Consistent marginals for the spin-1 Heisenberg bond-alternating diamond chain

Each cell n ∈ ℤ has spins aₙ, bₙ and cₙ of length 1 (ħ = 1), and

H = Σₙ [aₙ·bₙ + aₙ·cₙ + 0.5 (bₙ·aₙ₊₁ + cₙ·aₙ₊₁) + 0.75 bₙ·cₙ].

Bound the ground-state energy per cell, e, by requiring a cluster's density matrix to look translation invariant.

Gaps and percentages come from the printed, rounded numbers, unless stated otherwise.

On the consecutive sites a₁, b₁, c₁, a₂, b₂, c₂ (written a₁…c₂), sharing each term equally among its copies gives

K = (1/2) (a₁·b₁ + a₂·b₂ + a₁·c₁ + a₂·c₂ + b₁·a₂ + c₁·a₂) + (3/8) (b₁·c₁ + b₂·c₂),

whose translates add up to H. The lowest sectors of K begin at −3.375 for total spin 0 (15 multiplets), −3.4354 for 1 (36) and −3.159 for 2 (40). So e ≥ −3.436 (bounds are verified and rounded outwards). Averaged over translations, the true state has the same reduced density matrix (marginal) on a₁b₁c₁ and a₂b₂c₂, and minimizing ⟨K⟩ under that condition raises the bound to −3.073. To see what matters, each row below requires one more operator to have the same mean on all its copies in the cluster. Each was picked for its gain and simplicity, from up to 13 tried at that step.

operator | copies' means in the previous optimal density matrix | e ≥ | part of the full gain so far | lost if only this row is dropped (from unrounded values)
bₙ·cₙ | 1.00, −1.00 | −3.159 | 76% | 2%
{bₙ·aₙ, aₙ·cₙ} (anticommutator) | 3.51, 2.65 | −3.126 | 85% | 16%
{aₙ·bₙ, bₙ·cₙ} (anticommutator) | −2.84, −2.52 | −3.111 | 90% | under 0.1%
(aₙ·bₙ)² | 2.83, 2.26 | −3.103 | 92% | 9%
(aₙ·cₙ)² | 2.67, 2.18 | −3.077 | 99% | 7%

The multipliers of these conditions add terms that cancel between translates. Rounded, they give the certificate

K′ = 0.5 a₁·b₁ + 0.5 a₂·b₂ + 0.5 a₁·c₁ + 0.5 a₂·c₂ + 0.5 b₁·a₂ + 0.5 c₁·a₂ + 0.22 b₁·c₁ + 0.53 b₂·c₂ + 0.1 {b₁·a₁, a₁·c₁} − 0.1 {b₂·a₂, a₂·c₂} − 0.02 {a₁·b₁, b₁·c₁} + 0.02 {a₂·b₂, b₂·c₂} + 0.1 (a₁·b₁)² − 0.1 (a₂·b₂)² + 0.1 (a₁·c₁)² − 0.1 (a₂·c₂)².

The lowest sectors of K′ begin at −3.075 for total spin 0, −3.101 for 1 and −3.076 for 2. So e ≥ −3.101. The last row's −3.077 uses the multipliers before rounding, and the full −3.073 uses all the conditions, in separate certificates.

Matrix-product states of bond dimension χ give e ≤ −2.852 (χ = 2), −2.993 (χ = 4) and −3.008 (χ = 8 to 32). The best product state found has −2.250, so the correlation energy is about 0.758. The table's three lower bounds impose no condition, equal means for the terms of H, and equal marginals. The gap from the third to −3.008 is given relative to the correlation energy.

best cluster tried of each length | states | no condition | terms of H | marginals | gap | time
a₁…a₂ | 81 | −3.75 | −3.75 | −3.75 | 98% | 0.3 s
b₁…c₂ | 243 | −3.398 | −3.082 | −3.082 | 9.8% | 0.05 s
a₁…c₂ | 729 | −3.436 | −3.073 | −3.073 | 8.6% | 0.3 s
a₁…a₃ | 2187 | −3.329 | −3.073 | −3.062 | 7.1% | 0.8 s
b₁…c₃ | 6561 | −3.362 | −3.043 | −3.028 | 2.6% | 4 s

Hence −3.028 ≤ e ≤ −3.008. The lower bound comes from the marginals on b₁…c₃, by a separate certificate that is not printed. On b₁…c₃, operators outside H close 43% of the gap left at −3.043.

uncertified mean (a selection) | optimum on 6 spins | on 8 | trial state
aₙ·bₙ | −0.876 | −1.365 | −1.371
aₙ·cₙ | −0.876 | −1.365 | −1.371
bₙ·aₙ₊₁ | −0.571 | −1.048 | −1.015
cₙ·aₙ₊₁ | −0.571 | −1.048 | −1.015
bₙ·cₙ | −1.000 | 1.000 | 1.000
{bₙ·aₙ, aₙ·cₙ} | 0.802 | 3.069 | 3.095
{aₙ·bₙ, bₙ·cₙ} | 1.751 | −2.730 | −2.743
(aₙ·bₙ)² | 1.237 | 2.450 | 2.459

The optimum has entropy under 0.01 bits on a₁…c₂ but 1.21 on a₁b₁c₁, a drop that no translation-invariant state can have.

With coefficient g on O = bₙ·cₙ, equal marginals within b₁…c₃ and freshly optimized trial states with χ ≤ 16 give:

g | e ≥ | e ≤ | product state | gap | ⟨O⟩ at the optimum | in the trial state
0.375 | −3.403 | −3.383 | −2.625 | 2.6% | 1.000 | 1.000
0.75 | −3.028 | −3.008 | −2.250 | 2.6% | 1.000 | 1.000
1.125 | −3.365 | −3.313 | −2.125 | 4.4% | −1.000 | −1.000
1.5 | −3.740 | −3.688 | −2.250 | 3.6% | −1.000 | −1.000
2.25 | −4.550 | −4.536 | −2.750 | 0.78% | −1.309 | −1.500